Young-diagram inequalities for the SU(3) chain of linear tetramers

For each n ∈ ℤ, the sites aₙ, bₙ, cₙ and dₙ have three states (colours), P swaps two sites, and

H = Σₙ [4 [P(aₙ, bₙ) + P(cₙ, dₙ)] + P(bₙ, cₙ) + 2 P(dₙ, aₙ₊₁)].

Bound the ground-state energy per cell, e, in exact rationals.

Bounds and percentage ranges are rounded outwards (lower ends down, upper ends up). The gap and percentages come from the printed bounds.

Averaged over n, let x = ⟨P(aₙ, bₙ) + P(cₙ, dₙ)⟩/2, y = ⟨P(bₙ, cₙ)⟩ and z = ⟨P(dₙ, aₙ₊₁)⟩, so that e = 8x + y + 2z. A block here is two groups of sites, with one coupling inside each and one between them. The sum P(A) of all swaps in a group equals Σ(column − row) over the boxes of its Young diagram, which has at most three rows and is written by row lengths. The swaps across are P(A; B) = P(A ∪ B) − P(A) − P(B), and α⊗β → γ gives the diagrams of A, B and A ∪ B. A block's lowest level, averaged over its images under the lattice's symmetries, is a linear inequality on the means, and a linear program combines these.

Single bonds give x ≥ −1, y ≥ −1 and z ≥ −1, so e ≥ −8 − 1 − 2 = −11. Such blocks of three, four, five or six gain nothing in x, y and z alone.

Bring in the uncoupled p = ⟨P(cₙ, aₙ₊₁) + P(dₙ, bₙ₊₁)⟩/2, which must cancel in the end:
- 2P(c₁, a₂; d₁) − P(c₁, a₂) is least for [11]⊗[1] → [111], at 2(−3 + 1) − (−1) = −3, tied with [2]⊗[1] → [21], so 2x + 2z − p ≥ −3.
- P(c₁, b₂; d₁, a₂) is least for [11]⊗[2] → [211], at −2 + 1 − 1 = −2, tied with [2]⊗[11] → [211] and [2]⊗[2] → [22], so x + p ≥ −1.
Then e = 5x + (2x + 2z − p) + (x + p) + y ≥ −5 − 3 − 1 − 1 = −10. An optimal point is x = −1, y = −1, z = −1/2, p = 0.

Bring in the uncoupled q = ⟨P(aₙ, cₙ) + P(bₙ, dₙ)⟩/2, which must cancel in the end:
- 2P(a₁, c₁; b₁) − P(a₁, c₁) is least for [11]⊗[1] → [111], at 2(−3 + 1) − (−1) = −3, tied with [2]⊗[1] → [21], so 2x + 2y − q ≥ −3.
- P(a₁, d₁; b₁, c₁) is least for [11]⊗[2] → [211], at −2 + 1 − 1 = −2, tied with [2]⊗[11] → [211] and [2]⊗[2] → [22], so x + q ≥ −1.
Then e = (7/2)x + (1/2)(2x + 2y − q) + (2x + 2z − p) + (x + p) + (1/2)(x + q) ≥ −7/2 − 3/2 − 3 − 1 − 1/2 = −19/2 = −9.5. An optimal point is x = −1, y = −1/2, z = −1/2, p = 0, q = 0.

All two-group blocks of up to six among seven consecutive sites (ordered a₁, b₁, c₁, d₁, a₂, …), with 15 unknowns, stay at −19/2. The uncoupled p and q were picked with hindsight, by trying subsets of the means in this program's certificate.

From above, take products of antisymmetrized blocks. A swap is −1 inside one, and between blocks its mean is the chance of equal colours. Periods of 1, 2 and 3 cells were searched.
- Single sites, repeated every cell: give colour 1 to a₁, c₁ and colour 2 to b₁, d₁. Then x = 0, y = 0 and z = 0, so e ≤ 0.
- Pairs, repeated every cell: antisymmetrize a₁b₁ in colours {1, 2} and c₁d₁ in colours {1, 3}. Then x = −1, y = 1/4 and z = 1/4, so e ≤ −29/4 = −7.25.
- Up to three sites: nothing lower was found.

Numerically, weighted clusters of 9 sites certify e ≥ −8.650 (0.4 s for the best cluster tried), and a matrix-product state of bond dimension 32 certifies e ≤ −8.512 (4 s). The gap between the rational bounds −19/2 and −29/4 is 2.25, about 18% of the best upper bound's depth below the infinite-temperature energy of 11/3. By the numerical bounds, the rational lower bound's own error is 37 to 44% of that gap.

The matrix-product state has x = −0.9214, y = −0.2153, z = −0.4631, p = −0.0123 and q = 0.1560 (uncertified). Its excess over −19/2 is the sum of each inequality's slack times its multiplier:

inequality | slack | multiplier | product
x ≥ −1 | 0.0786 | 7/2 | 0.2751
2x + 2y − q ≥ −3 | 0.5706 | 1/2 | 0.2853
2x + 2z − p ≥ −3 | 0.2433 | 1 | 0.2433
x + p ≥ −1 | 0.0663 | 1 | 0.0663
x + q ≥ −1 | 0.2346 | 1/2 | 0.1173

These products, from the rounded means, add up to 0.9873.